One electron on the bare nuclei of C₄H₃NO₂ (SMILES O=Cc1ncco1)

The 10 nuclei of C₄H₃NO₂ are fixed by this idealized Z-matrix, in bohr and degrees:
O1
C2 O1 2.3
C3 C2 2.7 O1 127
N4 C3 2.5 C2 125 O1 180
C5 N4 2.6 C3 104 C2 180
C6 C5 2.6 N4 110 C3 0
O7 C6 2.55 C5 108 N4 0
H8 C2 2.1 O1 120 C3 180
H9 C5 2.05 N4 122 C3 180
H10 C6 2.05 C5 135 N4 180
One nonrelativistic electron in ℝ³ has H = −½Δ − Σ Zᵢ/rᵢ in atomic units. We enclose the deepest levels of this ion, C₄H₃NO₂⁴⁹⁺.

Bounds are rounded outwards (lower ones down, upper ones up). Percentages come from the printed numbers.

Near a nucleus Z, the other 9 attract by Φ + U₁ + U₂ + …, where the multipole Uₗ has the angular mean square (Mₗrˡ)²/(2l+1), so M₁ is the field. Its 1s level should be near e = −Z²/2 − Φ. Distances are shown rounded, but all sums use them unrounded.
O1: Φ = 6/2.3 + 6/4.48 + 7/6.75 + 6/8.48 + 6/7.91 + 8/5.48 + 1/3.81 + 1/10.5 + 1/9.39 ≈ 8.378, so e ≈ −40.378. The fields, 1.1 from C2, 0.30 from C3, 0.27 from O7, 0.15 from N4 and 5 more, combine to M₁ = 1.96; M₂ = 0.585 and M₃ = 0.221.
C2: Φ = 8/2.3 + 6/2.7 + 7/4.61 + 6/6.66 + 6/6.68 + 8/4.65 + 1/2.1 + 1/8.53 + 1/8.47 ≈ 11.450, so e ≈ −29.450. The fields, 1.5 from O1, 0.82 from C3, 0.37 from O7, 0.33 from N4 and 5 more, combine to M₁ = 1.27; M₂ = 0.802 and M₃ = 0.377.
C3: Φ = 8/4.48 + 6/2.7 + 7/2.5 + 6/4.02 + 6/4.09 + 8/2.62 + 1/4.02 + 1/5.98 + 1/6.02 ≈ 13.403, so e ≈ −31.403. The fields, 1.2 from O7, 1.1 from N4, 0.82 from C2, 0.40 from O1 and 5 more, combine to M₁ = 0.790; M₂ = 0.762 and M₃ = 0.351.
N4: Φ = 8/6.75 + 6/4.61 + 6/2.5 + 6/2.6 + 6/4.26 + 8/4.28 + 1/4.96 + 1/4.08 + 1/6.29 ≈ 11.079, so e ≈ −35.579. The fields, 0.96 from C3, 0.89 from C5, 0.44 from O7, 0.33 from C6 and 5 more, combine to M₁ = 2.06; M₂ = 0.525 and M₃ = 0.237.
C5: Φ = 8/8.48 + 6/6.66 + 6/4.02 + 7/2.6 + 6/2.6 + 8/4.17 + 1/7.43 + 1/2.05 + 1/4.30 ≈ 11.113, so e ≈ −29.113. The fields, 1.0 from N4, 0.89 from C6, 0.46 from O7, 0.37 from C3 and 5 more, combine to M₁ = 1.92; M₂ = 0.556 and M₃ = 0.259.
C6: Φ = 8/7.91 + 6/6.68 + 6/4.09 + 7/4.26 + 6/2.6 + 8/2.55 + 1/8.09 + 1/4.19 + 1/2.05 ≈ 11.314, so e ≈ −29.314. The fields, 1.2 from O7, 0.89 from C5, 0.39 from N4, 0.36 from C3 and 5 more, combine to M₁ = 2.00; M₂ = 0.593 and M₃ = 0.288.
O7: Φ = 8/5.48 + 6/4.65 + 6/2.62 + 7/4.28 + 6/4.17 + 6/2.55 + 1/6.43 + 1/6.16 + 1/3.93 ≈ 11.044, so e ≈ −43.044. The fields, 0.92 from C6, 0.87 from C3, 0.38 from N4, 0.35 from C5 and 5 more, combine to M₁ = 1.86; M₂ = 0.518 and M₃ = 0.218.

Cutting space into disjoint balls and their exterior, with Neumann conditions, lowers every level. For a nucleus alone in a ball of radius d, the slopes of hydrogen's regular s and p solutions at Zd give floors, in units of Z²: O (d = 0.7) has its first two levels above −0.503×64 and −0.181×64; N (d = 0.8) has its first two levels above −0.503×49 and −0.181×49; C (d = 0.8) has its first two levels above −0.509×36 and −0.193×36; H (d = 0.6) has no level under −2.557. In C3's ball the others attract by at most Σ Z/(distance − 0.8) ≈ 8/3.68 + 6/1.9 + 7/1.7 + 6/3.22 + 6/3.29 + 8/1.82 + 1/3.22 + 1/5.18 + 1/5.22, which rounds up to 18.3. The exterior's potential is harmonic, so it is lowest on some ball's surface. For each ball, here are that attraction, the floors under its first two levels, and the floor under the potential on its surface.
ball | others | first | second | surface
O1 | 10.4 | −42.6 | −22.0 | −21.9
C2 | 15.5 | −33.9 | −22.5 | −23.0
C3 | 18.3 | −36.7 | −25.3 | −25.8
N4 | 14.6 | −39.3 | −23.5 | −23.4
C5 | 14.8 | −33.2 | −21.8 | −22.3
C6 | 15.2 | −33.6 | −22.2 | −22.7
O7 | 14.0 | −46.2 | −25.6 | −25.5
H8 (the worst H) | 13.2 | −15.8 | – | −14.9
So at most 7 levels lie under ρ = −25.8, set by C3's surface, and the ground energy is at least −46.2, against −1250 for the united atom.

With that count, Temple's lower bound lies about σ²/(−25.8 − e) under the energy of a trial function with variance σ². A plain 1s has σ² ≈ M₁²/Z² + 9M₂²/2Z⁴ + 45M₃²/Z⁶. The factor 1 + Σ Uₗ(1/(lZ²) + r/((l+1)Z)), over l ≤ L, cancels those multipoles and gains about 9M₁²/4Z⁴ + 15M₂²/2Z⁶ + 525M₃²/8Z⁸.
O1: σ² ≈ 1.96²/64 + 0.585²/910 + 0.221²/5825 ≈ 0.060, and with every remainder bounded it is at most 0.061, costing 0.061/14.6 = 0.0042. Polarizing gains 0.0021 + 9.8×10⁻⁶ + 1.9×10⁻⁷, and leaves σ² ≤ 0.00057, 4.9×10⁻⁵, 3.7×10⁻⁵ for L = 1, 2, 3.
C2: σ² ≈ 1.27²/36 + 0.802²/288 + 0.377²/1037 ≈ 0.047, and with every remainder bounded it is at most 0.048, costing 0.048/3.65 = 0.013. Polarizing gains 0.0028 + 0.00010 + 5.6×10⁻⁶, and leaves σ² ≤ 0.0026, 0.00031, 0.00012 for L = 1, 2, 3.
C3: σ² ≈ 0.790²/36 + 0.762²/288 + 0.351²/1037 ≈ 0.019, and with every remainder bounded it is at most 0.020, costing 0.020/5.60 = 0.0036. Polarizing gains 0.0011 + 9.3×10⁻⁵ + 4.8×10⁻⁶, and leaves σ² ≤ 0.0024, 0.00017, 3.2×10⁻⁵ for L = 1, 2, 3.
N4: σ² ≈ 2.06²/49 + 0.525²/534 + 0.237²/2614 ≈ 0.087, and with every remainder bounded it is at most 0.088, costing 0.088/9.78 = 0.0090. Polarizing gains 0.0040 + 1.8×10⁻⁵ + 6.4×10⁻⁷, and leaves σ² ≤ 0.00080, 0.00016, 0.00013 for L = 1, 2, 3.
C5: σ² ≈ 1.92²/36 + 0.556²/288 + 0.259²/1037 ≈ 0.10, and with every remainder bounded it is at most 0.11, costing 0.11/3.31 = 0.033. Polarizing gains 0.0064 + 5.0×10⁻⁵ + 2.6×10⁻⁶, and leaves σ² ≤ 0.0020, 0.00044, 0.00035 for L = 1, 2, 3.
C6: σ² ≈ 2.00²/36 + 0.593²/288 + 0.288²/1037 ≈ 0.11, and with every remainder bounded it is at most 0.12, costing 0.12/3.51 = 0.034. Polarizing gains 0.0069 + 5.7×10⁻⁵ + 3.2×10⁻⁶, and leaves σ² ≤ 0.0023, 0.00054, 0.00043 for L = 1, 2, 3.
O7: σ² ≈ 1.86²/64 + 0.518²/910 + 0.218²/5825 ≈ 0.054, and with every remainder bounded it is at most 0.055, costing 0.055/17.2 = 0.0032. Polarizing gains 0.0019 + 7.7×10⁻⁶ + 1.9×10⁻⁷, and leaves σ² ≤ 0.00037, 3.8×10⁻⁵, 2.8×10⁻⁵ for L = 1, 2, 3.

Lehmann's method treats the 7 functions together: if (H−λ)(H−ρ) is negative on the span of m of them, m levels lie between λ and ρ. Terms between sites are bounded by Cauchy–Schwarz. This and Ritz's upper bounds take 0.8 s of interval arithmetic. The table has each level's enclosure without polarization, its widths before rounding as L grows, and the best enclosure.
level | near | L=0 | widths at L=1, 2, 3 | best | width/Φ
1 | O7 | [−43.0472, −43.0439] | 2×10⁻⁵, 2×10⁻⁶, 1×10⁻⁶ | [−43.045898, −43.045895] | 3×10⁻⁵%
2 | O1 | [−40.3821, −40.3778] | 4×10⁻⁵, 3×10⁻⁶, 2×10⁻⁶ | [−40.380000, −40.379997] | 4×10⁻⁵%
3 | N4 | [−35.5878, −35.5788] | 8×10⁻⁵, 1×10⁻⁵, 1×10⁻⁵ | [−35.58284, −35.58282] | 0.0002%
4 | C3 | [−31.4061, −31.4025] | 0.0004, 3×10⁻⁵, 6×10⁻⁶ | [−31.403749, −31.403742] | 5×10⁻⁵%
5 | C2 | [−29.464, −29.450] | 0.0007, 8×10⁻⁵, 3×10⁻⁵ | [−29.45319, −29.45315] | 0.0003%
6 | C6 | [−29.346, −29.313] | 0.0006, 0.0002, 0.0001 | [−29.3208, −29.3206] | 0.002%
7 | C5 | [−29.145, −29.113] | 0.0006, 0.0001, 0.0001 | [−29.1197, −29.1195] | 0.002%

The O levels spread over at least 2.66, from O7 up to O1. The C levels spread over at least 2.28, from C3 up to C5. To more digits C6's e is in [−29.3135574, −29.3135573], so level 6 lies between 0.00704 and 0.00725 below it. The balls' −46.2 was 7.3% too low.